The order of the levels of a one-electron model of In

In the continuum in three dimensions, H = −½∇² + V(r) in atomic units, with V(r) = −(1 + 48/(1 + 3.6(e^(1.4r) − 1)))/r. The parameters are round model values. A level's label starts with its number of radial nodes plus ℓ + 1. In what order do the bound levels come, as 49 spin-½ particles fill them, and how short a proof does each step have?

Bounds are rounded outwards (lower ones down, upper ones up), and each staircase's heights away from the curve that it bounds, sometimes with an extra margin. Gaps between levels come from the printed numbers.

At a fixed energy ε, w = √r times the radial function obeys w″ = Qw in the variable ln r, with Q = (ℓ + ½)² + 2r²(V − ε). By Sturm's theorem its zeros count the sector's levels below ε, and raising Q can only remove zeros. So a staircase above Q can prove that one level is below ε, and a staircase below Q that the next is above. The table lists consecutive levels from a validated integration, leaving out the deepest, with the running number of states. It then gives the gap to the next level, between the middles of their intervals and relative to the lower one's binding energy, a separating ε, and the fewest steps found for the two staircases, with at most 60 each and round radii.

level | E between | states | gap | ε | steps
3p | −21.49 and −21.48 | 18 | 35% | −16 | 20 + 19
3d | −14.00 and −13.99 | 28 | 75% | −9 | 10 + 12
4s | −3.482 and −3.481 | 30 | 34% | – | none found
4p | −2.288 and −2.287 | 36 | 82% | −1 | 16 + 15
4d | −0.4058 and −0.4057 | 46 | 30% | – | none found
5s | −0.2845 and −0.2844 | 48 | 51% | – | none found
5p | −0.1401 and −0.1400 | 54 | 39% | −0.11 | 32 + 31
6s | −0.08490 and −0.08489 | 56 | 32% | – | none found
6p | −0.05787 and −0.05786 | 62 | 5.0% | – | none found
5d | −0.05498 and −0.05497 | 72 | – | – | –
In this model the 49 particles leave five places free in 5p.

Two of these pairs of staircases are written out below. On a step of height ±k², let a be k times its length in ln r. Then y = w′/w becomes k(y + k tanh a)/(k + y tanh a) for +k², and k(y − k tan a)/(k + y tan a) for −k². A finite first step starts w at y = k, and the last step adds a zero if it's entered with y < −k. A wall is an infinitely high step, which starts w at zero or ends the count. Each row gives the radius where a step ends, its height (proved in interval arithmetic), a, the new y and the zeros so far. The proof itself uses unrounded a and y.

For 3d < −9, Q = 6.25 − 2r + 18r² − 480r/(18e^(1.4r) − 13), and a staircase above Q must give at least one zero:
r | height | a | y | zeros
0.061 | 6.26 | – | 2.502 | 0
0.098 | 1.77 | 0.6307 | 1.583 | 0
0.13 | 0.08 | 0.07992 | 1.110 | 0
0.165 | −0.96 | 0.2336 | 0.6906 | 0
0.21 | −1.77 | 0.3208 | 0.2119 | 0
0.36 | −2.41 | 0.8367 | −1.310 | 0
0.46 | −1.24 | 0.2730 | −2.419 | 0
0.61 | 1.73 | 0.3712 | −5.626 | 0
1.05 | 16.28 | 2.191 | 4.697 | 1
∞ | wall | – | – | 1

For 4s > −9, Q = 0.25 − 2r + 18r² − 480r/(18e^(1.4r) − 13), and a staircase below Q must give at most three zeros:
r | height | a | y | zeros
0.0013 | 0.12 | – | 0.3464 | 0
0.0034 | −0.08 | 0.2719 | 0.1994 | 0
0.0062 | −0.34 | 0.3503 | −0.01210 | 0
0.0094 | −0.63 | 0.3303 | −0.2857 | 0
0.014 | −1.03 | 0.4043 | −0.8186 | 0
0.0225 | −1.73 | 0.6241 | −3.199 | 0
0.064 | −4.4 | 2.193 | −0.08742 | 1
0.095 | −5.81 | 0.9521 | −3.659 | 1
0.55 | −8.76 | 5.197 | 0.5848 | 3
0.72 | −5.61 | 0.6379 | −0.9899 | 3
0.92 | −1.38 | 0.2880 | −1.783 | 3
∞ | 5.19 | – | k ≈ 2.278 | 3

For 4p < −1, Q = 2.25 − 2r + 2r² − 480r/(18e^(1.4r) − 13), and a staircase above Q must give at least three zeros:
r | height | a | y | zeros
0.0175 | 2.26 | – | 1.503 | 0
0.03 | 0.68 | 0.4445 | 1.049 | 0
0.042 | −0.3 | 0.1843 | 0.6979 | 0
0.055 | −1.14 | 0.2879 | 0.3198 | 0
0.069 | −1.95 | 0.3167 | −0.1282 | 0
0.089 | −2.73 | 0.4206 | −0.8983 | 0
0.19 | −3.69 | 1.457 | 5.730 | 1
0.25 | −6.75 | 0.7130 | 1.198 | 1
0.71 | −7.69 | 2.895 | 2.130 | 2
0.91 | −6.41 | 0.6283 | 0.1800 | 2
1.1 | −4.97 | 0.4227 | −0.7940 | 2
1.3 | −3.33 | 0.3048 | −1.585 | 2
1.6 | −0.75 | 0.1798 | −2.612 | 2
2.05 | 3.33 | 0.4523 | −4.672 | 2
3.4 | 17.79 | 2.134 | 7.407 | 3
∞ | wall | – | – | 3

For 4d > −1, Q = 6.25 − 2r + 2r² − 480r/(18e^(1.4r) − 13), and a staircase below Q must give at most one zero:
r | height | a | y | zeros
0.061 | 1.7 | – | 1.304 | 0
0.087 | 0.39 | 0.2217 | 0.9894 | 0
0.11 | −0.55 | 0.1740 | 0.6959 | 0
0.135 | −1.4 | 0.2423 | 0.3523 | 0
0.165 | −2.21 | 0.2983 | −0.09775 | 0
0.2 | −2.95 | 0.3304 | −0.7005 | 0
0.25 | −3.7 | 0.4292 | −1.897 | 0
0.68 | −4.64 | 2.155 | 0.5825 | 1
0.82 | −3.89 | 0.3692 | −0.1622 | 1
0.96 | −3.05 | 0.2753 | −0.6731 | 1
1.15 | −2.06 | 0.2592 | −1.203 | 1
1.35 | −0.57 | 0.1211 | −1.607 | 1
1.65 | 1.09 | 0.2095 | −2.039 | 1
2.35 | 3.69 | 0.6793 | −2.426 | 1
∞ | 10.19 | – | k ≈ 3.192 | 1